One electron on the bare nuclei of C₃H₈Si (SMILES C=CC[SiH3])

The 12 nuclei of C₃H₈Si are fixed by this idealized Z-matrix, in bohr and degrees:
C1
C2 C1 2.55
C3 C2 2.85 C1 124
Si4 C3 3.55 C2 115 C1 120
H5 C1 2.05 C2 121 C3 180
H6 C1 2.05 C2 122 C3 0
H7 C2 2.05 C1 119 H5 0
H8 C3 2.05 C2 108 C1 −120
H9 C3 2.05 C2 110 C1 −5
H10 Si4 2.8 C3 110 C2 60
H11 Si4 2.8 C3 111 C2 −65
H12 Si4 2.8 C3 110 C2 180
One nonrelativistic electron in ℝ³ has H = −½Δ − Σ Zᵢ/rᵢ in atomic units. We enclose the deepest levels of this ion, C₃H₈Si³⁹⁺.

Bounds are rounded outwards (lower ones down, upper ones up). Percentages come from the printed numbers.

Near a nucleus Z, the other 11 attract by Φ + U₁ + U₂ + …, where the multipole Uₗ has the angular mean square (Mₗrˡ)²/(2l+1), so M₁ is the field. Its 1s level should be near e = −Z²/2 − Φ. Distances are shown rounded, but all sums use them unrounded.
Si4: Φ = 6/7.42 + 6/5.41 + 6/3.55 + 1/9.06 + 1/7.97 + 1/5.97 + 1/4.60 + 1/4.67 + 3×1/2.8 ≈ 5.514, so e ≈ −103.514. The fields, 0.48 from C3, 0.20 from C2, 0.13 from H10, 0.13 from H11 and 7 more, combine to M₁ = 0.759; M₂ = 0.147 and M₃ = 0.071.

Cutting space into disjoint balls and their exterior, with Neumann conditions, lowers every level. For a nucleus alone in a ball of radius d, the slopes of hydrogen's regular s and p solutions at Zd give floors, in units of Z²: Si (d = 1) has its first two levels above −0.501×196 and −0.127×196; C (d = 0.8) has no level under −0.509×36; H (d = 0.6) has no level under −2.557. In Si4's ball the others attract by at most Σ Z/(distance − 1) ≈ 6/6.42 + 6/4.41 + 6/2.55 + 1/8.06 + 1/6.97 + 1/4.97 + 1/3.60 + 1/3.67 + 3×1/1.8, which rounds up to 7.4. The exterior's potential is harmonic, so it is lowest on some ball's surface. For each ball, here are that attraction, the floors under its first two levels, and the floor under the potential on its surface.
ball | others | first | second | surface
C1 | 9.8 | −28.2 | – | −17.3
C2 | 12.0 | −30.4 | – | −19.5
C3 | 12.5 | −30.9 | – | −20.0
Si4 | 7.4 | −105.6 | −32.3 | −21.4
H9 (the worst H) | 12.3 | −14.9 | – | −14.0
So at most one level lies under ρ = −32.3, set by Si4's second level, and the ground energy is at least −105.6, against −800 for the united atom. The balls tried give no ρ a full hartree above the 1s levels of C, so those aren't enclosed.

With that count, Temple's lower bound lies about σ²/(−32.3 − e) under the energy of a trial function with variance σ². A plain 1s has σ² ≈ M₁²/Z² + 9M₂²/2Z⁴ + 45M₃²/Z⁶. The factor 1 + Σ Uₗ(1/(lZ²) + r/((l+1)Z)), over l ≤ L, cancels those multipoles and gains about 9M₁²/4Z⁴ + 15M₂²/2Z⁶ + 525M₃²/8Z⁸.
Si4: σ² ≈ 0.759²/196 + 0.147²/8537 + 0.071²/167323 ≈ 0.0029, and with every remainder bounded it is at most 0.0030, costing 0.0030/71.2 = 4.2×10⁻⁵. Polarizing gains 3.4×10⁻⁵ + 2.2×10⁻⁸ + 2.2×10⁻¹⁰, and leaves σ² ≤ 2.8×10⁻⁶, 4.0×10⁻⁸, 8.4×10⁻⁹ for L = 1, 2, 3.

Temple's and Ritz's bounds take 0.1 s of interval arithmetic. The table has the level's enclosure without polarization, its widths before rounding as L grows, and the best enclosure.
level | near | L=0 | widths at L=1, 2, 3 | best | width/Φ
1 | Si4 | [−103.514324, −103.514282] | 4×10⁻⁸, 6×10⁻¹⁰, 1×10⁻¹⁰ | [−103.514315918, −103.514315917] | 2×10⁻⁸%

To more digits Si4's e is in [−103.5142822, −103.5142821], so level 1 lies between 3.37×10⁻⁵ and 3.39×10⁻⁵ below it. The balls' −105.6 was 2.0% too low.